Boundary terms in a cluster bound for the two-orbital Kanamori model on the honeycomb lattice at n = 1

Spin-½ electrons move on an infinite two-dimensional lattice with sites A and B in each cell. Each site i also has a second orbital, labelled i′. Each cell's bonds, with the far end's cell offset in brackets, are A–B, B–A(1,0), B–A(0,1). Each site has three bonds.

  H = Σ_bonds [−t T_ij − t′ T_i′j′] + Σ_sites [U d_i + U₂ d_i′ + U′ n_i n_i′ − J_H(2 S_i·S_i′ + (1/2) n_i n_i′ − P_ii′)],

with T_ij = Σ_σ (c†_iσ c_jσ + h.c.), n_i = n_i↑ + n_i↓, d_i = n_i↑ n_i↓, S_i the spin at i and P_ij = c†_i↑ c†_i↓ c_j↓ c_j↑ + h.c. Here t = 1, t′ = 0.2, U = 8, U₂ = 8, U′ = 4 and J_H = 2. There is n = 1 electron per site, and e is the ground-state energy per site.

Take the cluster A00 B00 A01, with sites numbered 1 to 3 in that order. Sites are named by position, so B10 is site B of cell (1,0). Which equalities between the means of equivalent operators raise its lower bound on e most, starting from equal weights?

Bounds are rounded outwards (lower ones down, upper ones up). Gaps and percentages come from the printed numbers.

Averaging a ground state over the lattice's symmetries keeps its energy and gives equivalent terms equal means. All sites are equivalent. So if a cluster operator h has the same total coefficient, for each type of term, as one cell of H − μ Σ (n_i + n_i′), then 2e − 2μ = ⟨h⟩, which is at least the lowest level λ of h over all sectors of particle number and Sᶻ. Each bound has its own best μ, and a cluster's means refer to a mixture of the lowest states of h with the right density. The cluster has the bonds 12 23. Equal weights give
  h = −1.5(T_12 + T_23) − 0.3(T_1′2′ + T_2′3′) + (16/3)(d_1 + d_1′ + d_2 + d_2′ + d_3 + d_3′) + 2(n_1 n_1′ + n_2 n_2′ + n_3 n_3′) − (8/3)(S_1·S_1′ + S_2·S_2′ + S_3·S_3′) + (4/3)(P_11′ + P_22′ + P_33′) − μ[(2/3)(n_1 + n_1′ + n_2 + n_2′ + n_3 + n_3′)],
and e ≥ −1.2870 at μ ≈ 1.13. The largest sector has 400 states. Some of the means that should agree are (uncertified)
  d_1 0.022, d_2 0.077;
  n_1 n_1′ 0.127, n_2 n_2′ 0.151;
  P_11′ −0.007, P_22′ −0.022;
  n_1 0.616, n_2 0.762;
  n_1′ 0.363, n_2′ 0.281.

Upper bounds come from trial states. Uncorrelated sites, filled at random so as to minimize just the on-site terms, have energy 0. A Hartree–Fock state (local spins up to 0.46 per orbital, a net spin of 0.50 per site, orbital occupations that differ by up to 0.85 on equivalent sites) gives e ≤ −0.5028. Separate strips holding 13/15 of the bonds, in matrix-product states of bond dimension 50, give e ≤ −0.4736. A gap is the distance from a lower bound to −0.5028, relative to the energy 0.5028 gained over the uncorrelated sites.

If operators F and G are equivalent in the lattice, a multiple of F − G may be added to h, and the best one forces ⟨F⟩ = ⟨G⟩. Below, operators are averaged over the permutations generated by (1 3). We write X_ij = Σ_σ (c†_iσ c_jσ + h.c.) n_i,−σ and S_ij = ½ c†_i σ c_j + h.c. (σ being the Pauli matrices). For the five types of operator whose means disagree most, among simple ones on up to three orbitals, imposing just the most violated relation gives
  X_21 − X_12, with mean 0.179: e ≥ −1.2532;
  n_2 − n_1, with mean 0.146: e ≥ −1.2751;
  n_1′ n_2 − n_1 n_2′, with mean 0.105: e ≥ −1.2834;
  n_2 T_1′2′ − n_1 T_1′2′, with mean 0.101: e ≥ −1.2723;
  n_1′ − n_2′, with mean 0.082: e ≥ −1.2855.
Each step below makes such trials and keeps the best, reoptimizing all coefficients. An arrow is a translation, and ~ another symmetry.
step | F | G | their sites | ⟨F⟩, ⟨G⟩ before | both after | lower bound | its rise as a share of the starting gap
1 | X_21 | X_12 | B00 A00 ~ A00 B00 | 0.406, 0.227 | 0.288 | −1.2532 | 4.3%
2 | n_1′ S_1·S_2 | n_2′ S_1·S_2 | A00 B00 ~ B00 A00 | −0.026, −0.054 | −0.035 | −1.2451 | 1.0%
3 | n_1′ | n_2′ | A00 ~ B00 | 0.390, 0.227 | 0.335 | −1.2298 | 2.0%
4 | S_1′·S_12 | S_2′·S_12 | A00 B00 ~ B00 A00 | 0.038, 0.023 | 0.029 | −1.2262 | 0.5%
5 | S_1′·S_2 | S_1·S_2′ | A00 B00 ~ A00 B00 | −0.003, −0.018 | −0.014 | −1.2237 | 0.3%
6 | n_1′ d_2 | n_2′ d_1 | A00 B00 ~ B00 A00 | 0.016, 0.011 | 0.015 | −1.2189 | 0.6%
7 | d_2 T_1′2′ | d_1 T_1′2′ | B00 A00 ~ A00 B00 | 0.019, 0.014 | 0.017 | −1.2162 | 0.3%
8 | n_1 n_1′ | n_2 n_2′ | A00 ~ B00 | 0.146, 0.142 | 0.145 | −1.2159 | 0.04%

At step 6 the largest mismatch, 0.020 between n_1 and n_2, would have gained 0.0007, against 0.0048 for the one kept. Steps 1, 2, 4, 5, 6 and 7 bring in operators that h did not contain. Rounded to three decimals, the final certificate, at μ = 1.129, adds to h
  0.295(X_21 − X_12) + 2.441(n_1′ S_1·S_2 − n_2′ S_1·S_2) + 0.093(n_1′ − n_2′) + 0.733(S_1′·S_12 − S_2′·S_12) + 0.722(S_1′·S_2 − S_1·S_2′) + 3.334(n_1′ d_2 − n_2′ d_1) + 2.254(d_2 T_1′2′ − d_1 T_1′2′) + 0.233(n_1 n_1′ − n_2 n_2′).
With 0, 1, 2, … electrons the lowest levels are about 0.00, −2.87, −4.55, −4.690, −4.53, −3.65, −2.37, 1.64, 7.22, 13.23, 22.21, 31.72, 46.97. The proved minimum gives e ≥ [−4.6898 + 1.129 × 2]/2 = −1.2159.

Optimizing the weights of H's terms imposes 7 relations and gives −1.2217. Whole families (on any orbitals, primed or not), with Y_ij = Σ_σ (c†_iσ c_jσ + h.c.)(n_i,−σ − n_j,−σ)² and R_kij = c†_k↑ c†_k↓ (c_i↓ c_j↑ + c_j↓ c_i↑) + h.c., add to that:
family | more relations | lower bound | share of that gap closed
+ n_k T_ij | 6 | −1.2170 | 0.7%
+ S_i·S_j | 1 | −1.2181 | 0.5%
+ S_k·S_ij | 6 | −1.2184 | 0.5%
+ n_i d_j | 6 | −1.2206 | 0.2%
+ X_ij | 6 | −1.2213 | 0.1%
+ n_k S_i·S_j | 6 | −1.2213 | 0.1%
+ the families on up to two orbitals together | 21 | −1.2162 | 0.8%
+ the families on up to three orbitals together | 59 | −1.2156 | 0.8%
The single families' largest mismatches at the optimized weights are n_1′ T_12 0.342 against n_2′ T_12 0.336; S_1′·S_2 −0.001 against S_1·S_2′ −0.016; S_1′·S_12 0.034 against S_2′·S_12 0.027; n_1′ d_2 0.016 against n_2′ d_1 0.014; X_12 0.282 against X_21 0.280; n_2′ S_1·S_2 −0.047 against n_1′ S_1·S_2 −0.049.
The families n_k n_i n_j, R_kij, P_ij, d_k T_ij, T_ij, n_i n_j, Y_ij, d_i d_j and d_k S_i·S_j, with 28 relations in all, gain next to nothing alone and have no row. The last row took 0.6 s from a warm start, and the eight chosen relations reach 99.6% of its gain over their starting point.

The gap 0.7128 of the best bound splits among the terms of H by the difference of their uncertified means:
term | coefficient per site | mean in the bound | in the best trial state | part of the gap
d_i | 8 | 0.03692 | 0.00000 | −0.2954
d_i′ | 8 | 0.00098 | 0.00000 | −0.0078
n_i n_i′ | 3 | 0.14450 | 0.13876 | −0.0172
S_i·S_i′ | −4 | 0.02249 | 0.03469 | −0.0488
P_ii′ | 2 | −0.01129 | 0.00000 | 0.0226
T_ij | −1.5 | 1.10766 | 0.46109 | 0.9699
T_i′j′ | −0.3 | 0.59417 | 0.29582 | 0.0895

Result: −1.2156 ≤ e ≤ −0.5028, a gap of 142%. The lower bound comes from adding the families on up to three orbitals together, by a separate certificate that is not shown.